Moments of a positive wave function for a sextic potential on the half-line

(a) A particle on the half-line x > 0, with ψ(0) = 0, has H = −d²/dx² + V with V = x⁶ + 4x⁴ + x² (ħ²/2m = 1). E₀ is its lowest energy. Enclose E₀ by the method of Handy and Bessis, with no trial state.
(b) As in (a), with V = x⁶ + 4x⁴ + 10x².

Bounds are rounded outwards (lower ones down, upper ones up). Gaps and percentages come from the rounded numbers as printed.

(a) Writing ψ = xf(x) makes f a radial function in 3 dimensions, with ∇²f = f″ + 2f′/x and weight x².

The lowest eigenfunction f is positive, so μₙ = (x²ⁿ e^(−x⁴/4 − x²), f) are moments of a positive measure; set μ₀ = 1. Moving H onto the test function gives Eμₙ = (H(x²ⁿ e^(−x⁴/4 − x²)), f), which fixes each next moment.

Eμ₀ = 6μ₀ + 2μ₁ gives μ₁ = (E − 6)/2. Now μ₁ ≥ 0, that is E ≥ 6.

Eμ₁ = −6μ₀ + 14μ₁ + 6μ₂ gives μ₂ = (E² − 20E + 96)/12. By Cauchy–Schwarz, μ₀μ₂ − μ₁² ≥ 0, that is −E² + 8E − 6 ≥ 0. Its real zeros are near 0.838 and 7.1623. It is negative for E ≥ 7.17, so E₀ < 7.17.

Eμ₂ = −20μ₁ + 22μ₂ + 10μ₃ gives μ₃ = (E³ − 42E² + 656E − 2832)/120. By Cauchy–Schwarz, μ₁μ₃ − μ₂² ≥ 0, that is −E⁴ + 28E³ − 118E² − 552E + 2448 ≥ 0. Its real zeros are near −4.33, 3.74, 6.99071 and 21.6. It is negative on [6, 6.99], so E₀ > 6.99.

Eμ₃ = −42μ₂ + 30μ₃ + 14μ₄ gives μ₄ = (E⁴ − 72E³ + 2336E² − 30912E + 125280)/1680. By Cauchy–Schwarz, μ₂μ₄ − μ₃² ≥ 0, that is −E⁶ + 64E⁵ − 1086E⁴ + 1328E³ + 80656E² − 678336E + 1996416 ≥ 0. Its real zeros are near −9.51, 7.03509, 21.0 and 36.6. It is negative on [7.036, 7.17], so E₀ < 7.036.

So 6.990 ≤ E₀ ≤ 7.036, a gap of 0.65% of the zero-point energy. Numerically (uncertified) E₀ ≈ 7.0244. On the same scale the lower bounds 6.000 and 6.990 miss it by 15% and 0.49%, and the upper bounds 7.170 and 7.036 by 2.1% and 0.17%.

(b) Eμ₀ = 6μ₀ + 11μ₁ gives μ₁ = (E − 6)/11. Now μ₁ ≥ 0, that is E ≥ 6.

Eμ₁ = −6μ₀ + 14μ₁ + 15μ₂ gives μ₂ = (E² − 20E + 150)/165. By Cauchy–Schwarz, μ₀μ₂ − μ₁² ≥ 0, that is −2E² − 20E + 555 ≥ 0. Its real zeros are near −22.4 and 12.393. It is negative for E ≥ 12.4, so E₀ < 12.4.

Eμ₂ = −20μ₁ + 22μ₂ + 19μ₃ gives μ₃ = (E³ − 42E² + 890E − 5100)/3135. By Cauchy–Schwarz, μ₁μ₃ − μ₂² ≥ 0, that is −2E⁴ + 20E³ + 1915E² − 21300E + 15750 ≥ 0. Its real zeros are near −31.5, 0.797, 10.3714 and 30.3. It is negative on [6, 10.37], so E₀ > 10.37.

So 10.37 ≤ E₀ ≤ 12.40, a gap of 19% of the zero-point energy. Numerically (uncertified) E₀ ≈ 10.861. On the same scale the lower bounds 6.00 and 10.37 miss it by 45% and 4.5%, and the upper by 14%.